Bounds from concavity in the Kondo–Heisenberg model on the dimerized zigzag ladder at n = 5/6

Spin-½ electrons move on an infinite one-dimensional lattice with sites A and B in each cell. Each site i also has a localized spin ½, labelled i′. Each cell's bonds, with the far end's cell offset in brackets, are of three types:
  α (strong): A–B, with t = 1, J′ = 0.2
  β (weak): B–A(1), with t = 0.5, J′ = 0.05
  γ (second neighbours): A–A(1), B–B(1), with t = 0.25, J′ = 0.01
Each site has four bonds.

  H = Σ_bonds [−t T_ij + J′ S_i′·S_j′] + Σ_sites J_K S_i·S_i′,

with T_ij = Σ_σ (c†_iσ c_jσ + h.c.), n_i = n_i↑ + n_i↓ and S_i the spin at i. Here J_K = −2. There are n = 5/6 electrons per site, or 5/3 per cell, and e is the ground-state energy per site. Let x = 0.5 be the hopping on the β bonds. What do energy bounds at other values of x prove about w = ⟨∂H/∂x⟩ per site, in any ground state at x = 0.5?

Bounds on e and w are rounded outwards (lower ones down, upper ones up). Gaps come from the printed numbers.

Here w = −0.5⟨T_ij on β bonds⟩, averaged over equivalent terms. The ground state at x = 0.5 is a trial state at any other x, so e(x) ≤ e(0.5) + (x − 0.5)w. A lower bound at a larger x therefore limits w from below, and one at a smaller x from above.

Lower bounds come from Anderson's argument. In a symmetry-averaged state equivalent terms have equal means, so one cell of H − μ Σ n_i has the same mean as any cluster operator h with the same total coefficient for each type of term. That mean is at least the lowest level of h over all particle numbers. All sites are equivalent. The coefficients are optimized on the sites A0 B0 A1, and then on A0 B0 A1 B1 A2, there with T_ij and S_i·S_j allowed on further pairs, in 6 s a point. Sites are named by position, so B1 is site B of cell 1. Upper bounds are from matrix-product states of bond dimension up to 56. The gap between the two is given relative to the energy that the upper bound gains over uncorrelated sites, filled at random so as to minimize just the on-site terms.

At x = 0.5, with sites numbered from 1 as listed, the coefficients on three sites, at μ = 0.22, round to
  h = −T_12 − 0.5 T_23 − 0.5 T_13 − 1.8 S_1·S_1′ − 1.84 S_2·S_2′ − 0.36 S_3·S_3′ + 0.2 S_1′·S_2′ + 0.05 S_2′·S_3′ + 0.02 S_1′·S_3′ − 0.07 n_1 − 0.07 n_2 − 0.3 n_3.
With 0, 1, 2, … electrons the lowest levels are about −0.15, −1.81, −3.357, −3.357, −3.22, −2.25, −1.03. The proved minimum gives e ≥ [−3.3572 + 0.22 × 5/3]/2 ≥ −1.496.

At x = 1, the coefficients on three sites, at μ = 0.55, round to
  h = −T_12 − T_23 − 0.5 T_13 − 0.46 S_1·S_1′ − 2.85 S_2·S_2′ − 0.69 S_3·S_3′ + 0.2 S_1′·S_2′ + 0.05 S_2′·S_3′ + 0.02 S_1′·S_3′ − 0.4 n_1 − 0.32 n_2 − 0.38 n_3.
The levels are about −0.15, −2.48, −4.451, −4.454, −4.24, −3.61, −2.35. The proved minimum gives e ≥ [−4.4543 + 0.55 × 5/3]/2 ≥ −1.769. A separate certificate, not shown, has less rounded coefficients, and its own minimum over all particle numbers gives −1.768.

The table's other lower bounds, including all those on 5 sites, come from separate certificates that are not shown. Unless stated otherwise, what follows uses the better lower bound in each row.
x | lower bound, 3 sites | lower bound, 5 sites | upper bound | uncorrelated sites | gap
0 | −1.301 | −1.150 | – | – | –
0.125 | −1.347 | −1.176 | – | – | –
0.25 | −1.394 | −1.212 | −1.191 | −0.417 | 2.7%
0.375 | −1.443 | −1.258 | – | – | –
0.5 | −1.496 | −1.314 | −1.268 | −0.417 | 5.4%
0.75 | −1.619 | −1.451 | – | – | –
1 | −1.768 | −1.602 | −1.503 | −0.417 | 9.1%
1.5 | −2.123 | −1.922 | – | – | –
2 | −2.510 | −2.263 | – | – | –

The chords from x = 0.5 are:
  to 0: w ≤ (−1.268 + 1.150)/0.5 ≤ −0.236
  to 0.125: w ≤ (−1.268 + 1.176)/0.375 ≤ −0.245
  to 0.25: w ≤ (−1.268 + 1.212)/0.25 ≤ −0.224
  to 0.375: w ≤ (−1.268 + 1.258)/0.125 ≤ −0.080
  to 0.75: w ≥ (−1.451 + 1.268)/0.25 ≥ −0.732
  to 1: w ≥ (−1.602 + 1.268)/0.5 ≥ −0.668
  to 1.5: w ≥ (−1.922 + 1.268) ≥ −0.654
  to 2: w ≥ (−2.263 + 1.268)/1.5 ≥ −0.664
So −0.654 ≤ w ≤ −0.245, from x = 1.5 and 0.125. The trial state has −0.364 (uncertified). With three sites the range is −0.828 to 0.066. The short chord to 0.75 is not the best, and over so small a step the gap 0.046 amounts to 0.18 in w.

At x = 0.25 the best chords go to 0.5 and 0: w ≥ (−1.314 + 1.191)/0.25 ≥ −0.492 and w ≤ (−1.191 + 1.150)/0.25 ≤ −0.164, against −0.257 in the trial state.
At x = 1 the best chords go to 2 and 0.375: w ≥ (−2.263 + 1.503) ≥ −0.760 and w ≤ (−1.503 + 1.258)/0.625 ≤ −0.392, against −0.568 in the trial state.
These two ranges overlap, so they do not prove that w changes at all. Concavity also fills in the table: e(0.625) is at least the average of −1.314 and −1.451, so at least −1.383, and at most −1.268 + 0.125 × (−0.245) ≤ −1.298.